A nuclear rotor with a frozen quasiparticle at spin 33/2: bounds from sums of squares

A rigid core with rotational constants a_k = 12, 4, 3 carries a fixed angular momentum j = (0, 0, 9/2). Its energy is Σ a_k (S_k − j_k)², less the constant 60.75. On the 34 states of S = 33/2, with [S_x, S_y] = iS_z,
H = 12 S_x² + 4 S_y² + 3 S_z² − 27 S_z.
Bound the lowest eigenvalue E.

Bounds are rounded outwards (lower ones down, upper ones up). Gaps and percentages come from the printed numbers, unless stated otherwise.

A coherent state along the unit vector n has ⟨S_x²⟩ = 264 n_x² + 8.25, so ⟨H⟩ = 3168 n_x² + 1056 n_y² + 792 n_z² − 445.5 n_z + 156.75. At n = (0, 0, 1), E ≤ 503.3. At the unrounded minimum the curvatures of ⟨H⟩/S are 59.00 and 315.0, so harmonic fluctuations would lower its 503.25 by (√315.0 − √59.00)²/4, to 477.91 (uncertified). With m the projection on the unrounded best n, the states m = 31/2 and 29/2 lie 187 and 364 above m = 33/2, and |⟨33/2|H|29/2⟩| ≈ 91.9. Mixing m ≥ 29/2 gives E ≤ 481.36, m ≥ 25/2 gives E ≤ 477.44, m ≥ 17/2 gives E ≤ 476.58 and m ≥ 1/2 gives E ≤ 476.55.

Berezin–Lieb. H is an integral over coherent-state projectors, which resolve the identity, of a function found by S_x → 17.5 n_x and S_x² → 17.5·18 n_x² − 8.75. So E is at least that function's minimum on the sphere. The function is 3780 n_x² + 1260 n_y² + 945 n_z² − 472.5 n_z − 166.25. Adding −708.75 (n² − 1) and completing squares, E ≥ −166.25 + 708.75 − 236.25²/236.25 ≥ 306.2.

Real squares. Adding −2.2 times the Casimir S_x² + S_y² + S_z² = 288.75 gives H − 635.25 = 9.8 S_x² + 1.8 S_y² + 0.8 S_z² − 27 S_z. Completing each square, E ≥ 635.25 − 13.5²/0.8 ≥ 407.4. Equality would need the sharp values S_x = 0, S_y = 0 and S_z ≈ 16.9, against ΔS_x ΔS_y ≥ |⟨S_z⟩|/2 ≈ 8.45.

Complex squares are positive too, and bring in the commutators:
A = 9.7 S_x + 4.06 iS_y, A†A = 94.09 S_x² + 16.4836 S_y² − 39.382 S_z,
B = 0.7 S_z − 11.47, B†B = 0.49 S_z² − 16.058 S_z + 131.5609.
With −2.3 times the Casimir,
H − 664.125 = 9.7 S_x² + 1.7 S_y² + 0.7 S_z² − 27 S_z = A†A/9.7 + B†B/0.7 + r S_y² − 11.47²/0.7,
where r = 1.7 − 4.06²/9.7 ≈ 0.00066 > 0. So E ≥ 664.125 − 11.47²/0.7 ≥ 476.18.

Diagonalization gives E ≤ 476.5450, which is about 26.7 below the best coherent state's 503.25. Gaps are shares of that 26.7. The ground state's unrounded moments give ⟨A†A/9.7⟩ ≈ 0.010, ⟨B†B/0.7⟩ ≈ 0.34 and ⟨r S_y²⟩ ≈ 0.013. The harmonic estimate is too high by 5.1%. The best sums of squares of polynomials of degree d in the spin give these bounds, beside the (uncertified) moments of their dual solutions. Each row has its own certificate, which isn't printed, so d = 1 can beat the rounded squares above.
d | operators | E ≥ | gap | ⟨S_x²⟩ | ⟨S_y²⟩ | ⟨S_z²⟩ | ⟨S_z⟩ | time
1 | 4 | 476.1982 | 1.3% | 3.42 | 19.46 | 265.87 | 16.31 | 30 ms
2 | 9 | 476.5447 | 0.0011% | 3.47 | 19.16 | 266.12 | 16.30 | 80 ms
exact | – | 476.5449 | – | 3.47 | 19.16 | 266.12 | 16.30 | –

For other spins, with the linear terms multiplied by S/16.5, the energy, that scale and each method's gap are below. The row S = 33/2 uses the figures above, and the others unrounded ones.
S | E ≤ | scale | Berezin–Lieb | real squares | d = 1 | d = 2
4 | 47.0 | 6.86 | 652% | 237% | 4.0% | 0.17%
8 | 138.1 | 13.2 | 644% | 252% | 2.5% | 0.011%
33/2 | 476.6 | 26.7 | 638% | 259% | 1.3% | 0.0011%
33 | 1696.1 | 53.0 | 635% | 262% | 0.67% | ≤0.01%
66 | 6362.5 | 106 | 632% | 264% | 0.34% | ≤0.01%